The saturation field of the spin-½ Heisenberg diamond chain with bonds between its nodes

Each cell n ∈ ℤ has spins aₙ, bₙ and cₙ of length ½ (ħ = 1), and

H = H₀ − h Sᶻ_total, with H₀ = Σₙ [−aₙ·bₙ − aₙ·cₙ − bₙ·aₙ₊₁ − cₙ·aₙ₊₁ + 1.5 bₙ·cₙ + 0.75 aₙ·aₙ₊₁].

Bracket h_sat, the least h at which the polarized state is a ground state.

Bounds and percentage ranges are rounded outwards (lower ends down, upper ends up). Excesses come from the printed numbers.

The polarized state has ⟨H₀⟩ = −4 × 1/4 + 1.5 × 1/4 + 0.75 × 1/4 = −0.4375 per cell. A magnon (one spin lowered by a step) of momentum k costs an eigenvalue of h + T, where the Hermitian matrix T has

T_aa = 1.25 + 0.75 cos k, T_bb = 0.25, T_cc = 0.25, T_ab = −0.5 (1 + e^(−ik)), T_ac = −0.5 (1 + e^(−ik)), T_bc = 0.75.

With u = cos k, det(h + T) = (h − 0.5)(h² + 0.75uh + 2.25h − 0.25u + 0.25). The largest root in h is the same at every k (a flat band). Below it a magnon lowers the energy, so h_sat ≥ h₁ = 0.5.

For each spin let ν = ½ − Sᶻ and β = S⁺. Then, summing the quadratic form over sites, H = const + β†(h + T)β + V, with

V = Σₙ [−ν(aₙ)ν(bₙ) − ν(aₙ)ν(cₙ) − ν(bₙ)ν(aₙ₊₁) − ν(cₙ)ν(aₙ₊₁) + 1.5 ν(bₙ)ν(cₙ) + 0.75 ν(aₙ)ν(aₙ₊₁)].

Magnons attract through ν(aₙ)ν(bₙ), ν(aₙ)ν(cₙ), ν(bₙ)ν(aₙ₊₁) and ν(cₙ)ν(aₙ₊₁), so h₁ might not suffice.

N magnons that change H₀ by E prove h_sat ≥ −E/N. On Bloch sums of the magnon pairs b₁b₂, b₁c₂, c₁b₂ and c₁c₂ with momentum 0, H₀ changes by [[0.5, 0.75, 0.75, 0], [0.75, 0.5, 0, 0.75], [0.75, 0, 0.5, 0.75], [0, 0.75, 0.75, 0.5]], with lowest level at most −0.9999, so h_sat ≥ 0.4999, not yet above h₁. Each row below limits the span from the first magnon to the last, in sites ordered a₁, b₁, c₁, a₂, …, which cramps the larger N.

N | greatest span | states | momentum | mean span | h_sat ≥ | above h₁?
2 | 48 | 144 | 0 | 17.1 | 0.4999 | no
3 | 24 | 828 | 0 | 3.4 | 0.6752 | yes
4 | 16 | 1680 | 0 | 6.2 | 0.6843 | yes
5 | 12 | 1485 | 0 | 9.1 | 0.6668 | yes
6 | 12 | 2376 | 0 | 9.5 | 0.6747 | yes

The four magnons favour b₁a₂b₂b₃ (5.7%), b₁a₂b₂c₃ (5.7%) and b₁a₂c₂b₃ (5.7%), with the rest spread over other configurations. A matrix-product state of bond dimension 16 has ⟨H₀⟩ ≤ −1.41118 and ⟨Sᶻ⟩ ≥ 0.12299 per cell, which gives h_sat ≥ (−0.4375 + 1.41118)/(1.5 − 0.12299) ≥ 0.7070.

From above, H is the sum of the translates of

K = −a₁·b₁ − a₁·c₁ − b₁·a₂ − c₁·a₂ + (3/2) b₁·c₁ + (3/4) a₁·a₂ − h[(1/2) (aᶻ₁ + aᶻ₂) + bᶻ₁ + cᶻ₁],

whose polarized state lies below all its states with 1, 2, 3 and 4 magnons beyond h ≈ 0.500, 0.8333, 0.250 and 0.000, so h_sat ≤ 0.834. Longer runs of sites, and added terms that cancel between translates, give these upper bounds:

best cluster tried of each length | equal shares | best terms added | excess over 0.7070 | time
a₁…a₂ | 0.834 | 0.834 | 18% | 0.04 s
a₁…b₂ | 1.080 | 0.834 | 18% | 0.06 s
a₁…c₂ | 1.00001 | 0.834 | 18% | 0.08 s
a₁…a₃ | 0.797 | 0.75001 | 6.1% | 0.1 s
a₁…b₃ | 0.991 | 0.75001 | 6.1% | 0.3 s
a₁…c₃ | 1.00001 | 0.75001 | 6.1% | 0.8 s
a₁…a₄ | 0.756 | 0.724 | 2.4% | 4 s

So 0.7070 ≤ h_sat ≤ 0.724, which exceeds h₁ by 41.4 to 44.8%. The lower bound comes from the matrix-product state, and the upper from the row a₁…a₄, by separate certificates that are not printed.

With coupling g on aₙ·aₙ₊₁, and 2, 3 and 4 magnons kept within spans of only 32, 16 and 10 sites, which can understate or hide their binding:

g | h₁ | reached at | from 2 to 4 magnons | best upper bound on a₁…c₃
0.375 | 0.5 | every k | 0.5252 (N = 4) | 0.5626
1.125 | 0.5 | every k | 0.8771 (N = 3) | 0.9383
1.5 | 1 | k = π | 1.0898 (N = 3) | 1.1487
2.25 | 2.5 | k = π | not needed | 2.5001
3 | 4 | k = π | not needed | 4.0001